³⁴P in Elliott's model with spin–orbit coupling and pairing: Casimir bounds

³⁴P is modelled as seven protons and eleven neutrons in the sd shell, a finite basis of six oscillator orbitals, outside ¹⁶O. In MeV,
H = −0.05 Q·Q − Σl·s − 0.2 P,
where Q = Σ √(16π/5) r²Y₂ is Elliott's quadrupole operator within the shell (oscillator length 1), Σl·s is the spin–orbit coupling, and P is isovector pairing, which has the eigenvalue 6 on one fully coherent L = S = 0 pair. Bound the ground-state energy E.

Bounds are rounded outwards (lower ones down, upper ones up). Gaps come from the printed numbers.

E is at least the sum of the terms' separate minima, which group theory bounds. Q·Q = 4C − 3L(L + 1) ≤ 4C, with the SU(3) Casimir C = λ² + μ² + λμ + 3λ + 3μ. The orbital symmetry is a Young diagram of 18 boxes, with at most four columns (for the four spin–isospin states), the first two holding at least 11. Its greatest C comes from giving its rows to orbitals (n_z, n_x, n_y) in an extreme order, with λ = Σ(n_z − n_x) and μ = Σ(n_x − n_y). For [4 4 4 3 2 1],
4·(2,0,0) + 4·(1,1,0) + 4·(0,2,0) + 3·(1,0,1) + 2·(0,1,1) + (0,0,2) = (15, 14, 7), so (λ, μ) = (1, 7) and C = 81.
Another order gives 4·(2,0,0) + 4·(1,1,0) + 4·(1,0,1) + 3·(0,2,0) + 2·(0,1,1) + (0,0,2) = (16, 12, 8), so (λ, μ) = (4, 4) and C = 72.
The six diagrams are:
diagram | quanta | (λ, μ) | C | −0.2 C
[4 4 4 3 2 1] | (15, 14, 7) | (1, 7) | 81 | −16.2
[4 4 3 3 3 1] | 4·(2,0,0) + 4·(1,1,0) + 3·(1,0,1) + 3·(0,2,0) + 3·(0,1,1) + (0,0,2) = (15, 13, 8) | (2, 5) | 60 | −12
[4 4 4 2 2 2] | 4·(2,0,0) + 4·(1,1,0) + 4·(1,0,1) + 2·(0,2,0) + 2·(0,1,1) + 2·(0,0,2) = (16, 10, 10) | (6, 0) | 54 | −10.8
[4 4 3 3 2 2] | 4·(2,0,0) + 4·(1,1,0) + 3·(1,0,1) + 3·(0,2,0) + 2·(0,1,1) + 2·(0,0,2) = (15, 12, 9) | (3, 3) | 45 | −9
[4 3 3 3 3 2] | 4·(2,0,0) + 3·(1,1,0) + 3·(1,0,1) + 3·(0,2,0) + 3·(0,1,1) + 2·(0,0,2) = (14, 12, 10) | (2, 2) | 24 | −4.8
[3 3 3 3 3 3] | 3·(2,0,0) + 3·(1,1,0) + 3·(1,0,1) + 3·(0,2,0) + 3·(0,1,1) + 3·(0,0,2) = (12, 12, 12) | (0, 0) | 0 | 0

Next, l·s is 1 in d5/2, 0 in s1/2 and −3/2 in d3/2. Filling in that order with protons and with neutrons, Σl·s ≤ [6·1 + 1·0] + [6·1 + 2·0 + 3·(−3/2)] = 15/2. The SO(5) quasi-spin Casimir gives P = (18 − v)(12 − v)/8 + [t(t + 1) − T(T + 1)]/2, when v nucleons of isospin t are unpaired. For T ≥ 2, its greatest values are 21 at (v, t, T) = (0, 0, 3), 18 at (2, 1, 2), 17 at (2, 0, 2), 15 at (2, 1, 3) and 14 at (4, 2, 2). Together, E ≥ −16.2 − 1·(15/2) − 0.2·21 = −27.9 MeV.

The density-matrix conditions DQG (⟨O†O⟩ ≥ 0 for O quadratic in the nucleon operators) and T1, T2 (⟨O†O + OO†⟩ ≥ 0 for cubic O), averaged over isospin with ⟨T²⟩ ≥ 6, treat the terms together. The caps Q·Q ≤ 324, Σl·s ≤ 15/2 and P ≤ 21 can be added to them. Gaps to the best upper bound are shares of the quadrupole energy's cap, 16.2 MeV, and the relaxations' means are uncertified.
method | bound | gap | ⟨Q·Q⟩ | ⟨Σl·s⟩ | ⟨P⟩ | time
separate minima | ≥ −27.90 | 50% | – | – | – | –
DQG | ≥ −26.51 | 42% | 411.34 | 1.62 | 21.60 | 80 ms
DQG, caps | ≥ −24.86 | 32% | 324.00 | 4.46 | 21.00 | 80 ms
DQG, T1, T2 | ≥ −24.35 | 28% | 364.92 | 2.17 | 19.63 | 0.8 s
DQG, T1, T2, caps | ≥ −23.80 | 25% | 324.00 | 3.64 | 19.78 | 0.8 s
Hartree–Fock | ≤ −17.57 | – | 256.27 | 2.46 | 11.49 | 0.4 s
diagonalization | ≤ −19.74 | – | 296.02 | 2.39 | 12.77 | 0.3 s

The DQG optimum exceeds Q·Q's cap by 87.34 and P's cap by 0.6. Adding one cap alone raises its bound to −24.86 for Q·Q and −26.49 for P, and the other changes nothing to these digits. With T1 and T2, the optimum exceeds Q·Q's cap by 40.92. Bounding only the mean of T² admits states of lower isospin, for which these caps needn't hold. In the best trial state, the terms fall short of their caps by 0.05·(324 − 296.02) ≈ 1.40 MeV (Q·Q), 1·(7.5 − 2.39) ≈ 5.11 MeV (Σl·s) and 0.2·(21 − 12.77) ≈ 1.65 MeV (P). In all, −23.80 ≤ E ≤ −19.74 MeV, with the lower bound from the row for DQG, T1, T2 and caps, whose own certificate isn't printed. Since no other term can pass its cap, the ground state has ⟨Q·Q⟩ ≥ (19.74 − 1·(15/2) − 0.2·21)/0.05 ≥ 160.